Weighted clusters for the mixed-spin (1, 1/2) Heisenberg model on the stacked martini lattice, J = (1, 0.6, 1, 0.5)

Spins 1 (A sites) and 1/2 (B sites) sit on the infinite stacked martini lattice (identical layers directly above each other). Its 3D cell has four sites (A1 to A3, B), and B(0,−1,0) is B shifted by (0,−1,0) cells. Each cell's ten bonds form four symmetry classes:
class 1, J₁ = 1: A1–A2, A1–A3, A2–A3 (in a layer, making triangles)
class 2, J₂ = 0.6: A1–B(0,−1,0), A2–B(−1,0,0), A3–B (in a layer, making three-arm stars)
class 3, J₃ = 1: A1–A1(0,0,1), A2–A2(0,0,1), A3–A3(0,0,1) (between layers, making chains)
class 4, J₄ = 0.5: B–B(0,0,1) (between layers, making chains)
H = Σ J Sᵢ·Sⱼ counts each bond once, with ħ = 1. Bound the ground-state energy per site, e.

Bounds are rounded outwards (lower ones down, upper ones up). Unless stated otherwise, gaps and percentages come from the printed numbers.

Let c₁, c₂, c₃, c₄ be the means of ⟨S·S⟩ over each class. Then e = 0.75 c₁ + 0.45 c₂ + 0.75 c₃ + 0.125 c₄. Adding angular momenta shows c₂ + 2c₄ ≥ −3/2 on a three-arm star (B, B(0,0,1), B(0,0,−1), A3), 2c₂ + 2c₄ ≥ −2 on a four-arm star (B, B(0,0,1), B(0,0,−1), A3, A1(0,1,0)) and 2c₁ + c₂ + 2c₃ ≥ −11/2 on a five-arm star (A1, B(0,−1,0), A2, A3, A1(0,0,1), A1(0,0,−1)). Multiplying by 0.05, 0.0125 and 0.375 and summing gives e ≥ −2.1625.

Any state bounds e from above. These repeat a unit along the given cell vectors, perhaps with commuting or disjoint gates on top, so that interval arithmetic can evaluate them on the infinite lattice.
optimized unit | repeated by | e ≤
16 unentangled spins | (1,0,1) (1,−2,1) (0,0,2) | −1.3642
16 spins with 40 commuting gates exp(−iθSᶻSᶻ), one a bond, in local axes | (1,0,1) (1,−2,1) (0,0,2) | −1.5752
two 8-site clusters | (1,0,1) (1,−2,0) (0,0,2) | −1.5216
two 8-site clusters joined by four 3-site and two 2-site gates | (1,0,1) (1,−2,0) (0,0,2) | −1.6076

For Anderson's cluster bound, spread one cell's total couplings, 3 for c₁, 1.8 for c₂, 3 for c₃ and 0.5 for c₄, over the matching terms in a cluster, to make an operator W. Averaged over its symmetry copies, ⟨W⟩ = 4e in the ground state, so e ≥ λ/4 for its lowest eigenvalue λ. The weights can be tuned, and other terms added with weights that cancel over equivalent places, since neither changes that average. These are five of 19 clusters tried with tuned weights, each the best trade-off of bound and simplicity in its size range, except IV, picked as a weaker contrast:
I, a class-3 bond with four of its eight neighbours: A1, A1(0,0,1), B(0,−1,0), B(0,−1,1), A2, A3
II, a class-3 bond with five of its eight neighbours: A1, A1(0,0,1), B(0,−1,0), B(0,−1,1), A2, A2(0,0,1), A3
III, A1 with its five neighbours and four further sites: A1, B(0,−1,0), A2, A3, A1(0,0,1), A1(0,0,−1), B(0,−1,1), B(0,−1,−1), B, B(−1,0,0)
IV, a square with two of its ten neighbours and four further sites: A1, A2, A2(0,0,1), A1(0,0,1), A3, A3(0,0,1), B, B(0,0,1), B(0,0,−1), B(0,0,2)
V, A1 with its five neighbours and six further sites: A1, B(0,−1,0), A2, A3, A1(0,0,1), A1(0,0,−1), B(0,−1,1), B(0,−1,−1), B, B(−1,0,0), B(0,−1,2), B(0,−1,−2)

The table has certified lower bounds on e, with the number of free weights in brackets. The gap is from a row's best bound to the best trial state's energy, relative to that energy's magnitude, 1.6076.
cluster | sites | bonds by class | equal weights | tuned weights | added pair terms | added four-site terms | gap | seconds
I | 6 | 3+2+1+1 | −2.2236 | −2.0499 (2) | −2.0344 (4) | none free | 27% | 0.2
II | 7 | 4+2+2+1 | −2.1030 | −2.0392 (5) | −2.0266 (20) | −2.0221 (68) | 26% | 1
III | 10 | 3+5+2+2 | −1.9522 | −1.8276 (3) | −1.7984 (9) | −1.7932 (24) | 12% | 3
IV | 10 | 6+2+3+3 | −2.0902 | −2.0099 (3) | −1.9692 (9) | −1.9576 (28) | 22% | 3
V | 12 | 3+5+2+4 | −1.9390 | −1.8235 (4) | −1.7766 (13) | not run | 11% | 9
On V, tuned weights close 35% of the gap from −1.9390 and added pair terms 14%.

Number the sites of III from 1 to 10. Each row's terms share its weight evenly.
for | terms | equal weight | mean in a ground state of that W | tuned weight
c₁ | 1–3, 1–4 | 2 | −0.280 | 2.36
c₁ | 3–4 | 1 | −1.450 | 0.64
c₂ | 1–2 | 0.36 | −0.418 | 1.51
c₂ | 3–10, 4–9 | 0.72 | −0.842 | 0.24
c₂ | 5–7, 6–8 | 0.72 | −0.744 | 0.05
c₃ | 1–5, 1–6 | 3 | −1.437 | 3
c₄ | 2–7, 2–8 | 0.5 | −0.394 | 0.5
Equal weights let c₁ be −1.450 on 3–4 but −0.280 on the equivalent 1–3. Tuning gives these two terms the weights 0.64 and 1.2, and both means become −0.676 in a mixture of the tuned W's lowest states. For total Sᶻ = 1/2, 3/2, 5/2, 7/2, 9/2, W's lowest levels are −7.3115, −7.3085, −7.1976, −7.0663, −6.8557, and no other sector goes below the least of them. With these rounded weights, interval Cholesky factorization proves W ≥ −7.3115, so e ≥ −1.8279. The table's −1.8276 comes from a separate certificate, with the weights tuned to seven decimals.

That optimum still tells apart operators that the lattice makes equivalent. Added terms equalize the sets (a), (b) and (c) in turn, each the best of up to four tried, using four of the six further free weights.
set | added terms | mean just before its turn | weight
(a) | (S·S)² on 1–3, 1–4 | 1.606 | 0.17
(a) | (S·S)² on 3–4 | 1.095 | −0.17
(b) | S·S on 1–9, 1–10 | 0.272 | −0.58
(b) | S·S on 2–3, 2–4 | 0.264 | 1.1
(b) | S·S on 3–9, 4–10 | 0.141 | −0.52
(c) | S·S on 1–7, 1–8 | 0.496 | 0.38
(c) | S·S on 2–5, 2–6 | 0.485 | −0.38
The seven earlier weights are now 2.63, 0.37, 1.75, −0.08, 0.13, 3, 0.5. With this rounding, W ≥ −7.1971, so e ≥ −1.7993, a gain of 0.0286. With unrounded weights, the three steps bring 81%, 16% and 3% of the gain. The table's −1.7984 comes from a separate certificate, with all nine free weights tuned to seven decimals.

The best lower bound is the table's entry for V with added pair terms, whose certificate isn't printed. So −1.7766 ≤ e ≤ −1.6076, which is 0.2434 to 0.4124 below the unentangled state's −1.3642. Diagonalizing 12 sites with periods (1,0,1) (1,−1,−1) (0,1,−1) gives an uncertified −1.3339, which the upper bound rules out for the infinite lattice.
uncertified mean | optimum of cluster V | best trial state | difference × coefficient in e
c₁ | −0.6368 | −0.6018 | 0.0263
c₂ | −0.6517 | −0.4784 | 0.0780
c₃ | −1.2825 | −1.2102 | 0.0542
c₄ | −0.3507 | −0.2673 | 0.0104
The last column adds up to 0.1689, which differs from cluster V's gap of 0.1690 owing to rounding.

Retuning cluster III, without added terms, at other values of J₄ gives these bounds, beside its uncertified means:
J₄ | e ≥ | c₁ | c₂ | c₃ | c₄
−0.1 | −1.7768 | −0.67 | −0.66 | −1.31 | −0.31
0.1 | −1.7927 | −0.67 | −0.65 | −1.32 | −0.33
0.3 | −1.8097 | −0.67 | −0.64 | −1.32 | −0.35
0.7 | −1.8463 | −0.68 | −0.63 | −1.32 | −0.38
0.9 | −1.8655 | −0.68 | −0.62 | −1.32 | −0.39
1.3 | −1.9055 | −0.68 | −0.60 | −1.32 | −0.41